Replacing the long-range repulsion in a C₁₂H₁₂ non-Kekulé diradical with one octagon by a short-range lower bound

The molecule is C₁₂H₁₂, with the SMILES [CH2]C([CH2])=C1C=CC=CC(=C)C=C1. Its 12 carbons, numbered in that order, have one π orbital each, and the 12 bonds are 1–2–3, 4–5–…–10, 11–12, 2–4, 4–12 and 9–11. The Hamiltonian is H = −t Σ hᵢⱼ + U Σ nᵢ↑nᵢ↓ + Σ Vᵢⱼ(nᵢ − 1)(nⱼ − 1), where hᵢⱼ = Σσ (c†ᵢσ cⱼσ + h.c.) hops along a bond. Here t = 2.4 eV and U = 8 eV. The geometry is idealized as flat, with bonds of 1.4 Å, regular rings, radial bonds from the rings and 120° angles in the chains; 1–2–4–5 is trans. The last sum has each pair of atoms once. At r Å apart, Vᵢⱼ is the screened form U/(2√(1 + 0.6117r²)) rounded to 0.01 eV, which at the shortest distances gives 2.70 eV at 1.40 Å, 1.93 eV at 2.328 Å and 1.87 eV at 2.42 Å.

E₀ is the lowest energy of this finite Pariser–Parr–Pople model with 12 π electrons. How much of the repulsion can a short-range model keep, while staying below it as an operator?

Bounds are rounded outwards (lower ones down, upper ones up), and the uniform repulsion W is rounded down. Errors come from the printed numbers.

Up to one-body terms the repulsion is ½Σᵢⱼ Vᵢⱼnᵢnⱼ, with Vᵢᵢ = U. Some of its rows are:
atom 1: 8.00, 2.70, 1.87, 1.87, 1.33, 1.00, 0.86, 0.85, 0.95, 0.80, 1.22, 1.75
atom 2: 2.70, 8.00, 2.70, 2.70, 1.93, 1.30, 1.05, 0.98, 1.05, 0.84, 1.30, 1.93
atom 3: 1.87, 2.70, 8.00, 1.87, 1.75, 1.22, 0.95, 0.85, 0.86, 0.71, 1.00, 1.33
atom 4: 1.87, 2.70, 1.87, 8.00, 2.70, 1.77, 1.42, 1.32, 1.42, 1.05, 1.77, 2.70
atom 5: 1.33, 1.93, 1.75, 2.70, 8.00, 2.70, 1.77, 1.42, 1.32, 0.98, 1.42, 1.77
atom 6: 1.00, 1.30, 1.22, 1.77, 2.70, 8.00, 2.70, 1.77, 1.42, 1.05, 1.32, 1.42

Put xᵢ = nᵢ − 1, so that Σxᵢ = 0; all eigenvalues below are on such neutral vectors. If V − W is positive semidefinite on them, dropping ½x·(V − W)x can only lower the energy. This is Onsager's argument, and it leaves the repulsion W and a one-body potential. The simpler model's ground state, tried in the full H, also gives an upper bound. A uniform on-site W can be as large as V's least eigenvalue, 4.582 eV, whose charge pattern is (0.10, −0.29, 0.10, 0.49, −0.35, 0.28, −0.26, 0.26, −0.32, 0.05, 0.30, −0.36). With W = 4.58 eV, the dropped term's mean in H's numerical ground state is spread over V's eigenvectors as follows.

eigenvalue v | ⟨x²⟩ along it | ½(v − 4.58)⟨x²⟩
4.582 | 0.5501 | 0.001
4.718 | 0.5045 | 0.035
4.843 | 0.5025 | 0.066
5.022 | 0.4669 | 0.103
5.385 | 0.4023 | 0.162
5.776 | 0.3190 | 0.191
5.980 | 0.2260 | 0.158
6.433 | 0.2164 | 0.200
7.429 | 0.1183 | 0.169
8.900 | 0.1087 | 0.235
11.240 | 0.0617 | 0.205

A small semidefinite program then chooses, for each of three ranges, a W that is positive semidefinite on neutral vectors and makes that mean nearly least, and V − W ⪰ 0 is checked exactly after rounding. The longest-ranged W is not shown. The table has each entry where some W isn't 0.

atom or pair | V | W on-site | W up to one bond
1 | 8.00 | 5.99 | 5.51
2 | 8.00 | 4.03 | 5.33
3 | 8.00 | 6.02 | 5.97
4 | 8.00 | 4.52 | 5.41
5 | 8.00 | 4.41 | 5.37
6 | 8.00 | 4.87 | 5.74
7 | 8.00 | 4.38 | 5.88
8 | 8.00 | 4.89 | 5.69
9 | 8.00 | 4.31 | 5.05
10 | 8.00 | 5.91 | 5.63
11 | 8.00 | 4.91 | 5.76
12 | 8.00 | 4.43 | 5.56
1–2 | 2.70 | 0 | 0.33
2–3 | 2.70 | 0 | 0.51
2–4 | 2.70 | 0 | 0.42
4–5 | 2.70 | 0 | 0.40
4–12 | 2.70 | 0 | 0.41
5–6 | 2.70 | 0 | 0.56
6–7 | 2.70 | 0 | 0.67
7–8 | 2.70 | 0 | 0.72
8–9 | 2.70 | 0 | 0.37
9–10 | 2.70 | 0 | 0.15
9–11 | 2.70 | 0 | 0.36
11–12 | 2.70 | 0 | 0.69

Each interacting model's energy is certified by Barta's inequality in Lieb's cone of spin-reflection-positive states, in about 15 s. The best determinant found, with Sᶻ = 1, gives −19.986 eV, which is 1.707 eV above the last row's upper bound. Errors are measured from that bound, as shares of this correlation energy.

W | largest eigenvalue of V − W | dropped term's mean in H's state | Σ⟨nᵢ↑nᵢ↓⟩ in the simpler model | E₀ ≥ | E₀ ≤ | lower bound's error
none (Hartree) | 11.24 | 9.486 | degenerate | −34.183 | – | 732%
uniform on-site | 6.66 | 1.525 | 1.93 | −23.356 | −21.535 | 97%
on-site | 6.35 | 1.203 | 1.88 | −23.001 | −21.574 | 77%
up to one bond | 5.06 | 0.549 | 1.81 | −22.272 | −21.660 | 34%
up to two bonds | 2.56 | 0.282 | 1.77 | −21.982 | −21.686 | 17%
all of V | 0.00 | 0.000 | 1.74 | −21.694 | −21.693 | –

Cutting V off in the fluctuations x, while keeping the one-body potential, isn't safe. Taking U alone or U and the bonds' Vᵢⱼ as W leaves least eigenvalues of −3.42 and −3.98 eV in V − W, and gives energies of about −17.809 and −21.460 eV, both above E₀.